Is there a gap in a chain of 3 species with biased exchange?

Each site of an infinite chain has the states |0⟩, |1⟩, |2⟩, and H = Σhᵢ, where hᵢ acts on 2 consecutive sites as P₁ + P₂ + P₃ + (1/2)P₄, with orthogonal projectors on
P₁: |01⟩ − 4|10⟩
P₂: |02⟩ − 4|20⟩
P₃: |12⟩ − 2|21⟩
P₄: the span of |11⟩, |22⟩
Bound Δ, the infimum of the positive spectrum over all finite defects and domain walls between zero-energy states.

All bounds are rounded outwards (lower ones down, upper ones up). The percentage width comes from the printed bounds, as does the percentage after “at least”, which is rounded down.

The moves conserve the counts N(1) and N(2). Up to period 3, the repeating pattern on which no term acts is 0.

Upper bounds. H maps a finite defect in such patterns only to other shapes and positions of it, and any positive level among these is at least Δ (z is the Bloch phase per step, tried at ±1). A search of hundreds of defects for low levels gave this example:
- …000 1 000… only hops, in steps of 1. On it 17H = 17 − 4z − 4z⁻¹. At z = 1 this is 9/17.

On 3 sites, h₁+h₂ splits the strings on which it acts into connected classes:
001 010 100 (and 1 more with this spectrum): [[1,−4,0], [−4,17,−4], [0,−4,16]]/17, eigenvalues 0, 13/17, 21/17
011 101 110 (and 1 more with this spectrum): [[19,−8,0], [−8,34,−8], [0,−8,49]]/34, characteristic polynomial (x − 1)(1156x² − 2312x + 803), eigenvalues (34 − √353)/34, 1, (34 + √353)/34
012 021 102 120 201 210: [[22,−34,−20,0,0,0], [−34,73,0,0,−20,0], [−20,0,85,−20,0,0], [0,0,−20,97,0,−34], [0,−20,0,0,85,−20], [0,0,0,−34,−20,148]]/85, eigenvalues 0, 13/17 (×2), 21/17 (×2), 2
111 (and 1 more with this spectrum): 1
112 121 211 (and 1 more with this spectrum): [[7,−4,0], [−4,10,−4], [0,−4,13]]/10, characteristic polynomial (x − 1)(100x² − 200x + 59), eigenvalues (10 − √41)/10, 1, (10 + √41)/10

A short certificate, checked exactly, is M = 0.7{h₁,h₂} + 0.3{h₂,h₃} + {h₁,h₃} + ΣᵢΣ_P aᵢ(P) g(P) Pᵢ ≥ 0, where h = Σg(P) P:
projector | g | a₁, a₂, a₃ | g − Σa
P₁, P₂ | 1 | 0.15, 0.25, 0.08 | 0.52
P₃ | 1 | −0.4, 0.5, 0.38 | 0.52
P₄ | 1/2 | −0.6, 0.3, 0.28 | 0.52
The anticommutators have total weight 1 at each distance up to 2, as in H², and farther terms commute and have products ≥ 0. So the translates of M add up to at most H² − 0.52H, and Δ ≥ 0.52.

Lower bounds. Let εₘ be the least nonzero level of m consecutive terms with open ends. Terms more than 1 apart commute, so their products are ≥ 0, and ‖h‖ ≤ 1. Squaring the block and adding its translates, as Knabe did, then gives Δ ≥ (mεₘ − 1)/(m − 1). Gosset and Mozgunov's weights j(m + 1 − j) on the terms give (28/27)(ε₆ − 3/28) at m = 6. More flexibly, a semidefinite program makes Σᵢⱼhᵢhⱼ/(m − |i − j|) − γΣhᵢ/m + Y⊗1 − 1⊗Y ≥ 0 on the block, where Y acts on the excited states of m − 1 terms, within each class of strings that they connect. Over all translates Y cancels and only distant products are missing, so H² ≥ γH and Δ ≥ γ.
m | largest matrix | εₘ ≥ | in the class of | Knabe | Gosset–Mozgunov | unknowns in Y | γ | seconds
2 | 6 | 0.3596 | 112 | none | none | 5 | 0.246 | 0.04
3 | 12 | 0.3327 | 0112 | none | 0.0454 | 47 | 0.529411 | 0.08
4 | 30 | 0.3286 | 00112 | 0.1048 | 0.153 | – | not run | 0.02
5 | 90 | 0.3280 | 000112 | 4/25 | 0.2025 | – | not run | 0.04
6 | 210 | 0.3279 | 0000112 | 0.193 | 0.228 | – | not run | 0.2

What mattered at m = 3. Each version of that inequality is limited by a worst block state (uncertified), whose products at distance 0, 1, … add up to about the best γ, in units of its energy. With Y = 0 it has 7, 67, 26% of its energy on successive terms, whereas Y forces equal shares.
version | % of its energy in the leading parts of h | products by distance | γ
Y = 0 | P₄: 76, P₃: 17, P₁: 6, the rest: 1 | 0.620, −0.423, 0.002 | 0.199
no products beyond distance 1 | P₃: 51, P₄: 49 | 0.756, −0.427 | 0.328
full | P₁: 51, P₂: 49 | 1.000, −0.471, ≈0 | 0.529411

So 0.529411 ≤ Δ ≤ 9/17, a width of under 0.001% of the upper bound. The level ε₆ ≤ 0.3280, with ≈0, <1, 1, 7, 72, 20% of its energy on successive terms, lies at least 38% below Δ: the ends put it inside the bulk gap.